Lower bounds from spin-reflection positivity for an acyclic C₁₁H₁₃ radical in the Pariser–Parr–Pople model

The molecule is C₁₁H₁₃, with the SMILES [CH2]C=C(C(=C)C=C)C(=C)C=C. Its 11 carbons, numbered in that order, have one π orbital each, and the 10 bonds are 1–2–3–4–5, 6–7, 8–9, 10–11, 3–8, 4–6 and 8–10. The Hamiltonian is H = −t Σ hᵢⱼ + U Σ nᵢ↑nᵢ↓ + Σ Vᵢⱼ(nᵢ − 1)(nⱼ − 1), where hᵢⱼ = Σσ (c†ᵢσ cⱼσ + h.c.) hops along a bond. Here t = 2.4 eV and U = 11.13 eV. The geometry is idealized as flat, with bonds of 1.4 Å and 120° angles; 1–2–3–8, 2–3–4–5, 2–3–8–9, 3–4–6–7 and 3–8–10–11 are trans. The last sum has each pair of atoms once. At r Å apart, Vᵢⱼ is the Mataga–Nishimoto form U/(1 + Ur/14.4) rounded to 0.01 eV, which at the shortest distances gives 5.35 eV at 1.40 Å, 3.87 eV at 2.425 Å and 3.52 eV at 2.80 Å.

E(M) is the lowest energy of this finite lattice model with 11 π electrons and Sᶻ = M, that is, with total spin at least M. We certify these energies and the spin gap.

Bounds are rounded outwards (lower ones down, upper ones up), unless marked ≈. Differences and percentages come from the printed numbers, and errors marked < are rounded up.

Atoms 1, 3, 5, 6, 9 and 10 form one sublattice, against five in the other, and we start from half the difference, M = 1/2. Exchange particles and holes for the down spins, with a sign on one sublattice. A state becomes a 462×462 matrix W, indexed by the occupations a of six up electrons and b of six down holes. H acts as L(W) = TW + WT + D∘W, where T is the spinless hopping, ∘ multiplies entries, and D(a, b) = ½Σᵢⱼ Vᵢⱼ(aᵢ − bᵢ)(aⱼ − bⱼ) with Vᵢᵢ = 11.13 eV. Moving one electron from atom 1 to 2 costs D = 11.13 − 5.35 = 5.78 eV. The matrix V has no eigenvalue below 4.52 eV, so the cross term −a·Vb is minus a Gram matrix.

Replacing a Hermitian W by |W| can't raise that term and changes no other, so some lowest state has W₀ ⪰ 0 (Lieb). If W ≻ 0 and L(W) ⪰ eW, then E(1/2) tr(W₀W) = tr(W₀L(W)) ≥ e tr(W₀W). This matrix form of Barta's bound needs only 462×462 factorizations for 213,444 amplitudes. The Hückel levels are ±5.332, ±3.883, ±2.976, ±1.743, ±1.483 and 0 eV. W = 1 has L(W) = 2T, so the lowest six give e ≈ 2×(−15.417) = −30.834 eV. The best determinant found gives −16.07333 eV and a converged Lanczos vector −18.38680 eV. Errors below are measured from the latter, as shares of the correlation energy between the two, 2.31347 eV.

The matrix exp(−βT) is a projected spin-density-wave state, and multiplying its entries by exp(−gD), a Jastrow factor, keeps it positive (β and g are in 1/eV). With tr W² = 1 and δ = 10⁻⁷ added to the diagonal, the largest e and the Rayleigh quotient bracket E(1/2) (a dash is below −100):

β | g = 0 | g = 0.02 | g = 0.05 | g = 0.07 | g = 0.1
0.15 | [−22.2, −13.0] | [−22.8, −12.2] | [−23.7, −11.0] | [−24.3, −10.1] | [−25.1, −8.9]
0.3 | [−63, −16.3] | [−25.1, −16.3] | [−20.4, −15.8] | [−21.0, −15.2] | [−22.0, −14.0]
0.4 | [–, −16.5] | [−54, −16.9] | [−19.8, −17.0] | [−19.9, −16.7] | [−20.9, −15.8]
0.7 | [–, −15.7] | [–, −16.7] | [−40, −17.72] | [−24.8, −17.94] | [−20.5, −17.73]
1.5 | [–, −14.7] | [–, −16.0] | [−69, −17.3] | [−48, −17.84] | [−35, −18.01]
3 | [–, −14.4] | [–, −15.7] | [–, −17.1] | [−87, −17.70] | [−76, −17.93]

The best lower bound here, at β = 0.4 and g = 0.05, errs by 61%, and the best upper bound, at β = 1.5 and g = 0.1, by 16%. The latter state's own lower bound is worse than that of W = 1. Lanczos vectors grown from W = 1 needn't be positive, so δ is tuned for their lower bounds.

steps | least eigenvalue of W | δ | E(1/2) ≥ | error | E(1/2) ≤ | error
4 | −0.03 | 0.1 | −23.37 | 215% | −15.048 | 144%
8 | −0.01 | 0.1 | −21.02 | 114% | −17.855 | 23%
12 | −0.01 | 0.3 | −24.68 | 272% | −18.325 | 2.7%
16 | −0.003 | 0.03 | −24.04 | 244% | −18.3803 | 0.28%
24 | −9×10⁻⁵ | 0.001 | −19.16 | 33% | −18.38675 | 0.0022%
32 | −8×10⁻⁶ | 10⁻⁴ | −18.65 | 11% | −18.38680 | <0.0005%

After 101 Lanczos steps, W's eigenvalues begin 0.827, 0.245, 0.244, 0.210 and 0.192. With δ = 10⁻⁹ it proves −18.38681 ≤ E(1/2) ≤ −18.38680 eV, in 3.3 s. Other sectors go the same way.

M | size of W | free electrons | E(M) ≥ | E(M) ≤ | E(M) − E(M − 1)
1/2 | 462 | −30.834 | −18.3869 | −18.3868 | –
3/2 | 330 | −27.868 | −16.5695 | −16.5694 | [1.8173, 1.8175]
5/2 | 165 | −24.382 | −14.5659 | −14.5658 | [2.0035, 2.0037]
7/2 | 55 | −18.430 | −11.0462 | −11.0460 | [3.5196, 3.5199]
9/2 | 11 | −10.664 | −6.3553 | −6.3552 | [4.6907, 4.6910]
11/2 | 1 | 0.000 | 0.0000 | 0.0000 | [6.3552, 6.3553]

So the ground state is a doublet, and the lowest state of higher spin is 1.8173 to 1.8175 eV above it, against 2.966 eV for free electrons.